The transverse-field Ising model on a closed ladder of 3 rungs with crossed diagonals, at Γ = 1

With Pauli matrices on 6 sites, H = C − Γ Σ Xᵢ and C = Σ J ZᵢZⱼ over 15 bonds:
J = 2 on 1–4, 2–5, 3–6
J = −1 on 1–2, 1–3, 1–5, 1–6, 2–3, 2–4, 2–6, 3–4, 3–5, 4–5, 4–6, 5–6
Bound the lowest energy E₀.

Bounds are rounded outwards (lower ones down, upper ones up), and the values g(b) are rounded down before they are summed. Errors come from the printed bounds.

C is least, −6, in 10 configurations, such as all up, which frustrates 1–4, 2–5, 3–6. So −6 − 6×1 = −12 ≤ E₀ ≤ −6. Give each site half of its bonds' energy, of size at most ½Σ|J|. Xᵢ anticommutes with that, so E₀ ≥ −6×√(1² + 3²) ≥ −18.974. That ignores frustration. Sharing out only 0.1C, and bounding the rest by C's minimum, E₀ ≥ −0.9×6 − 6×√(1² + 0.3²) ≥ −11.665.

No off-diagonal element is positive, so E₀ ≥ min Hψ/ψ over configurations, for any ψ > 0 (Barta). Take ψ = r^(C/2) with r = 0.742. If flipping site i raises C by 2bᵢ, then Hψ/ψ = Σ g(bᵢ) with g(b) = −b/2 − 0.742ᵇ, which is at least −3.167 at b = 6, −2.304 at 4, −1.551 at 2, −1 at 0, −0.817 at −2, −1.3 at −4, −2.993 at −6. The worst configuration at each value of C:
C | configurations | down spins of the worst | Hψ/ψ
−6 | 10 | {} | 6g(2) ≥ −9.306
−2 | 36 | {1,2} | 2g(4) + 2g(0) + 2g(−2) ≥ −8.242
6 | 12 | {1,2,4} | 2g(2) + 4g(−4) ≥ −8.302
10 | 6 | {1,4} | 4g(−2) + 2g(−6) ≥ −9.254
So Barta's bound is E₀ ≥ −9.306.

The eigenvector certifies −8.75605 ≤ E₀ ≤ −8.75604. It has mean X ≈ 0.77, and weight ≈ 0.57 on the 10 minima of C. Optimized Barta and Rayleigh bounds, with sizes counted after symmetry, and errors from that upper end relative to the 2.75604 that it gains below −6:
  log ψ ∝ C (1 parameter): −9.300 (20%) and −8.735 (0.76%)
  a weight per bond (2 parameters): −9.300 (20%) and −8.739 (0.62%)
  + any function of each bᵢ (5 parameters): −8.7561 (<0.01%) and −8.75604 (<0.01%)
Minimizing ⟨H⟩ subject only to ⟨O†O⟩ ≥ 0 needs no enumeration. It gives −8.952 (7.1%; 7 moments) with O spanned by 1 and single Paulis, −8.952 (7.1%; 12 moments) with bond ZZ too and −8.7561 (<0.01%; 36 moments, 0.3 s) with all bond strings.

The two simple lower bounds at other fields, each retuned, with wC shared out among the sites and the rest bounded by C's minimum:
Γ | w | anticommutation ≥ | r | Barta ≥ | E₀ ≤
0.25 | 0.05 | −7.45 | 0.58 | −6.51 | −6.19
3 | 0.35 | −22.98 | 0.8704 | −19.64 | −19.43
10 | 1 | −62.65 | 0.9537 | −60.58 | −60.54